Two-electron density-matrix bounds for the nitrosomethyl anion (H₂CNO⁻), (8e, 7o)

The model geometry is planar Cs, with these bond lengths in Å: C–N 1.31; N–O 1.28; C–H1 1.09; C–H2 1.10. Angles: O–N–C 119°, H1–C–N 119°, H2–C–N 122°. Dihedral: H1–C–N–O 180°. H is the Coulomb Hamiltonian of 8 electrons in the 7 natural orbitals of a ¹A′ CASSCF/def2-SVP solution, with 8 inner orbitals (8 a′) kept full. This finite model is defined by its integrals in double precision, and its lower bounds say nothing about the continuum.

Orbitals (Cs labels; main atomic weights):
1 (a″): π(N–O); O 2p 79%, N 2p 20%
2 (a′): σ(C–N, C–H2); C 2s 28%, H2 1s 25%, N 2p 22%
3 (a′): σ(C–N, C–H2); C 2p 43%, N 2p 31%
4 (a″): π(C–N); C 2p 64%, N 2p 29%
5 (a″): π*(C–N, N–O); N 2p 50%, C 2p 36%
6 (a′): σ*(C–N, C–H2); C 2s 36%, H2 1s 20%, N 2p 19%
7 (a′): σ*(C–N, C–H2); C 2p 44%, H2 1s 29%

The determinant Φ with occupations |2222000⟩ lies at −168.0883 hartree. E is H's lowest singlet eigenvalue, in millihartree (mEh) from there, and −E will be called the correlation energy. How closely does each positivity condition bound E, and what does it forbid?

Energy bounds are rounded outwards (lower ones down, upper ones up). The gaps and percentages that follow come from the printed numbers, and are rounded down where marked ≥.

⟨H⟩ is linear in the one- and two-electron density matrices (the moments), so its minimum under conditions that every state obeys is a lower bound, here certified in interval arithmetic. The minimizing moments are called the optimum. With annihilators a, occupations n = a†a and their total N, ⟨B†B⟩ ≥ 0 for any linear combination B of monomials aa (D), a†a† (Q) or a†a (G). For aaa (T1) or a†aa (T2), the three-electron terms cancel in ⟨B†B + BB†⟩ ≥ 0. The moments are spin-invariant, and obey the sum rules ⟨X(N − 8)⟩ = ⟨XS_z⟩ = 0 for X = 1 or a†a. So the 8 electrons form 10 singlet and 18 triplet pairs, and the 6 holes 6 and 9. The 353 distinct moments fill blocks of these sizes.
operators | A′ | A″
D, Q, spin 0 | 16 | 12
D, Q, spin 1 | 9 | 12
G, spin 0 | 25 | 24
G, spin 1 | 25 | 24
T1, spin 1/2 | 56 | 56
T1, spin 3/2 | 16 | 19
T2, spin 1/2 | 172 | 171
T2, spin 3/2 | 72 | 75

H couples Φ by V = 138 mEh to a function with occupations |2220200⟩ that lies Δ = 692 above it, so those two alone reach about Δ/2 − √(V² + Δ²/4) = −27. Full CI (254 ¹A′ functions) gives a state Ψ with the leading weights |2222000⟩ 0.944, |2220200⟩ 0.024, |2121110⟩ 0.0049, |2112011⟩ 0.0049, |2211101⟩ 0.0043, |0222200⟩ 0.0037 and occupations 1.991, 1.982, 1.977, 1.937, 0.072, 0.024, 0.018. Ψ proves E ≤ −84.410 and is numerically exact, so a lower bound's gap to that is its own slack. Among cheaper upper bounds, CISD (49 functions) gives −81.0, CISDT (131 functions) gives −81.6 and CISDTQ (218 functions) gives −84.381.

In the ladder, Pauli caps each spin orbital at one electron. An eigenvalue is the least value of a condition's mean square over B with coefficients of norm 1, and the last column has those below −10⁻⁵ of the next two conditions, at each optimum.
conditions | E ≥ | gap | gap over −E | seconds | eigenvalues
D | −3860 | 3775.59 | 4473% | 0.08 | Q −3.0, G −12
D+Pauli | −2944 | 2859.59 | 3388% | 0.09 | Q −1.0, G −4.5
DQ | −317 | 232.59 | 276% | 0.1 | G −0.69, T1 −0.16
DG | −100.69 | 16.28 | 19% | 0.2 | Q −0.045, T1 −0.042
DQG | −90.17 | 5.76 | 6.8% | 0.3 | T1 −0.0043, T2 −0.0066
DQG+T1 | −86.092 | 1.682 | 2.0% | 0.5 | T2 −0.0011
DQG+T2 | −84.628 | 0.218 | 0.26% | 2.4 | –
DQG+T1+T2 | −84.628 | 0.218 | 0.26% | 2.8 | –

D alone lets orbital 3 [σ(C–N, C–H2)] hold 3.79 electrons, and Pauli closes 24% of the D gap.

The D+Pauli optimum violates Q, for example on orbital 1 [π(N–O)]. For B = a†₁↑a†₁↓, B†B = (1−n₁↑)(1−n₁↓) = 1 − n₁↑ − n₁↓ + n₁↑n₁↓ has the mean 0.004 in Ψ, but −0.997 in that optimum. In all, Q closes 92% of the D+Pauli gap. Imposing this inequality alone gives E ≥ −2618, or 12% of the gain from Q.

The DQ optimum violates G, for example on orbitals 2 [σ(C–N, C–H2)], 4 [π(C–N)], 5 [π*(C–N, N–O)] and 6 [σ*(C–N, C–H2)]. Take B₁ = a†₅↑a₄↑, B₂ = a†₄↓a₅↓ and B₃ = a†₂↑a₆↑.
rounded mean of | Ψ | DQ
B₁†B₁ = n₄↑(1−n₅↑) = n₄↑ − n₄↑n₅↑ | 0.963 | 0.923
B₂†B₂ = (1−n₄↓)n₅↓ = n₅↓ − n₄↓n₅↓ | 0.031 | 0.061
B₃†B₃ = (1−n₂↑)n₆↑ = n₆↑ − n₂↑n₆↑ | 0.006 | 0.053
B₁†B₂ = a†₄↑a₅↑a†₄↓a₅↓ = a†₄↑a†₄↓a₅↓a₅↑ | −0.155 | −0.249
B₁†B₃ = a†₄↑a₅↑a†₂↑a₆↑ = −a†₂↑a†₄↑a₆↑a₅↑ | 0.016 | 0.214
B₂†B₃ = a†₅↓a₄↓a†₂↑a₆↑ = −a†₂↑a†₅↓a₆↑a₄↓ | −0.005 | 0.000
For B = B₁ + 2B₂ − 2B₃, the last column gives ⟨B†B⟩ = 0.923 + 4×0.061 + 4×0.053 − 4×0.249 − 4×0.214 − 8×0.000 = −0.473, against 0.467 in Ψ. In all, G closes 98% of the DQ gap. Imposing this 3×3 block alone gives E ≥ −305, or 5.3% of the gain from G. All of G on these 4 orbitals gives E ≥ −269.1, or 21% of that gain.

The DG optimum violates Q, for example on orbitals 1 [π(N–O)] and 5 [π*(C–N, N–O)]. Take B₁ = a†₅↑a†₅↓ and B₂ = a†₁↑a†₁↓.
rounded mean of | Ψ | DG
B₁†B₁ = (1−n₅↑)(1−n₅↓) = 1 − n₅↑ − n₅↓ + n₅↑n₅↓ | 0.958 | 0.938
B₂†B₂ = (1−n₁↑)(1−n₁↓) = 1 − n₁↑ − n₁↓ + n₁↑n₁↓ | 0.004 | 0.001
B₁†B₂ = a₅↓a₅↑a†₁↑a†₁↓ = a†₁↑a†₁↓a₅↓a₅↑ | −0.060 | −0.113
In the last column the cross term's size exceeds the Cauchy–Schwarz limit √(0.938×0.001) = 0.031. For B = B₁ + 6B₂, ⟨B†B⟩ = 0.938 + 36×0.001 − 12×0.113 = −0.382, against 0.382 in Ψ. In all, Q closes 65% of the DG gap. Imposing this 2×2 block alone gives E ≥ −98.12, or 24% of the gain from Q. All of Q on these 2 orbitals gives E ≥ −96.97, or 35% of that gain.

The DQG optimum violates T1, for example on orbitals 2, 3 [σ(C–N, C–H2)], 4 [π(C–N)], 5 [π*(C–N, N–O)] and 6, 7 [σ*(C–N, C–H2)]. Take B₁ = a₅↑a₃↑a₂↓, B₂ = a₇↑a₄↓a₂↑ and B₃ = a₆↑a₄↓a₃↑, with {B₁†, B₂} = 0 (braces are anticommutators).
rounded mean of | Ψ | DQG
{B₁†, B₁} = n₂↓n₃↑n₅↑ + (1−n₂↓)(1−n₃↑)(1−n₅↑) = 1 − n₂↓ − n₃↑ − n₅↑ + n₂↓n₃↑ + n₂↓n₅↑ + n₃↑n₅↑ | 0.0345 | 0.0348
{B₂†, B₂} = n₂↑n₄↓n₇↑ + (1−n₂↑)(1−n₄↓)(1−n₇↑) | 0.0074 | 0.0084
{B₃†, B₃} = n₃↑n₄↓n₆↑ + (1−n₃↑)(1−n₄↓)(1−n₆↑) | 0.0068 | 0.0046
{B₁†, B₃} = −[n₃↑ + (1−n₃↑)]a†₂↓a†₅↑a₆↑a₄↓ = −a†₂↓a†₅↑a₆↑a₄↓ | −0.0055 | −0.0088
{B₂†, B₃} = [n₄↓ + (1−n₄↓)]a†₂↑a†₇↑a₆↑a₃↑ = a†₂↑a†₇↑a₆↑a₃↑ | −0.0061 | −0.0063
For B = B₁ + 2B₂ + 3B₃, the last column gives ⟨B†B + BB†⟩ = 0.0348 + 4×0.0084 + 9×0.0046 − 6×0.0088 − 12×0.0063 = −0.0186, against 0.0191 in Ψ. In all, T1 closes 71% of the DQG gap. Imposing this 3×3 block alone gives E ≥ −90.02, or 3.7% of the gain from T1. All of T1 on these 6 orbitals gives E ≥ −87.38, or 68% of that gain.

The DQG optimum violates T2, for example on orbitals 2 [σ(C–N, C–H2)], 4 [π(C–N)], 5 [π*(C–N, N–O)] and 6 [σ*(C–N, C–H2)]. Take B₁ = a†₂↓a₆↑a₄↑ and B₂ = a†₄↓a₅↑a₄↑.
rounded mean of | Ψ | DQG
{B₁†, B₁} = (1−n₂↓)n₄↑n₆↑ + n₂↓(1−n₄↑)(1−n₆↑) = n₂↓ − n₂↓n₄↑ − n₂↓n₆↑ + n₄↑n₆↑ | 0.0311 | 0.0318
{B₂†, B₂} = n₄↑(1−n₄↓)n₅↑ + (1−n₄↑)n₄↓(1−n₅↑) | 0.0017 | 0.0009
{B₁†, B₂} = −[n₄↑ + (1−n₄↑)]a†₄↓a†₆↑a₅↑a₂↓ = −a†₄↓a†₆↑a₅↑a₂↓ | −0.0055 | −0.0088
In the last column the cross term's size exceeds the Cauchy–Schwarz limit √(0.0318×0.0009) = 0.0053. For B = B₁ + 3B₂, ⟨B†B + BB†⟩ = 0.0318 + 9×0.0009 − 6×0.0088 = −0.0129, against 0.0134 in Ψ. In all, T2 closes 96% of the DQG gap. Imposing this 2×2 block alone gives E ≥ −90.10, or 1.3% of the gain from T2. All of T2 on these 4 orbitals gives E ≥ −89.95, or 4.0% of that gain.

The DQG+T1 optimum violates T2, for example on orbitals 1 [π(N–O)], 3 [σ(C–N, C–H2)], 5 [π*(C–N, N–O)] and 6 [σ*(C–N, C–H2)]. Take B₁ = a†₅↓a₃↓a₁↑ and B₂ = a†₁↓a₆↓a₁↑.
rounded mean of | Ψ | DQG+T1
{B₁†, B₁} = n₁↑n₃↓(1−n₅↓) + (1−n₁↑)(1−n₃↓)n₅↓ = n₅↓ + n₁↑n₃↓ − n₁↑n₅↓ − n₃↓n₅↓ | 0.95473 | 0.95405
{B₂†, B₂} = n₁↑(1−n₁↓)n₆↓ + (1−n₁↑)n₁↓(1−n₆↓) | 0.00040 | 0.00010
{B₁†, B₂} = −[n₁↑ + (1−n₁↑)]a†₁↓a†₃↓a₆↓a₅↓ = −a†₁↓a†₃↓a₆↓a₅↓ | −0.01041 | −0.01124
In the last column the cross term's size exceeds the Cauchy–Schwarz limit √(0.95405×0.00010) = 0.00977. For B = B₁ + 65B₂, ⟨B†B + BB†⟩ = 0.95405 + 4225×0.00010 − 130×0.01124 = −0.08465, against 1.29143 in Ψ. In all, T2 closes 87% of the DQG+T1 gap. Imposing this 2×2 block alone gains next to nothing. All of T2 on these 4 orbitals gives E ≥ −86.078, or 1.0% of the gain from T2.

The optima's moments, here and above, are uncertified. In this selection, n with no arrow counts both spins, and S is an orbital's spin.
rounded mean of | Ψ | DQG+T1+T2 | DQG+T1 | DQG | DQ
n₁ | 1.991 | 1.991 | 1.991 | 1.990 | 1.954
n₂ | 1.982 | 1.981 | 1.981 | 1.979 | 1.892
n₃ | 1.977 | 1.977 | 1.976 | 1.976 | 1.884
n₄ | 1.937 | 1.936 | 1.935 | 1.930 | 1.878
n₅ | 0.072 | 0.072 | 0.074 | 0.079 | 0.153
n₆ | 0.024 | 0.024 | 0.025 | 0.026 | 0.119
n₇ | 0.018 | 0.018 | 0.019 | 0.021 | 0.119
a†₅↑a†₅↓a₄↓a₄↑ | −0.155 | −0.155 | −0.156 | −0.162 | −0.249
a†₅↑a†₅↓a₁↓a₁↑ | −0.060 | −0.060 | −0.063 | −0.064 | −0.093
a†₇↑a†₇↓a₃↓a₃↑ | −0.050 | −0.050 | −0.051 | −0.061 | −0.216
S₄·S₅ | −0.007 | −0.007 | −0.007 | −0.006 | −0.002
S₂·S₃ | −0.004 | −0.004 | −0.004 | −0.003 | 0.001

So −84.628 ≤ E ≤ −84.410. CISD provably holds at least 81.0/90.17 ≥ 89.8% of the correlation energy by DQG, and 81.0/84.628 ≥ 95.7% by DQG+T1+T2.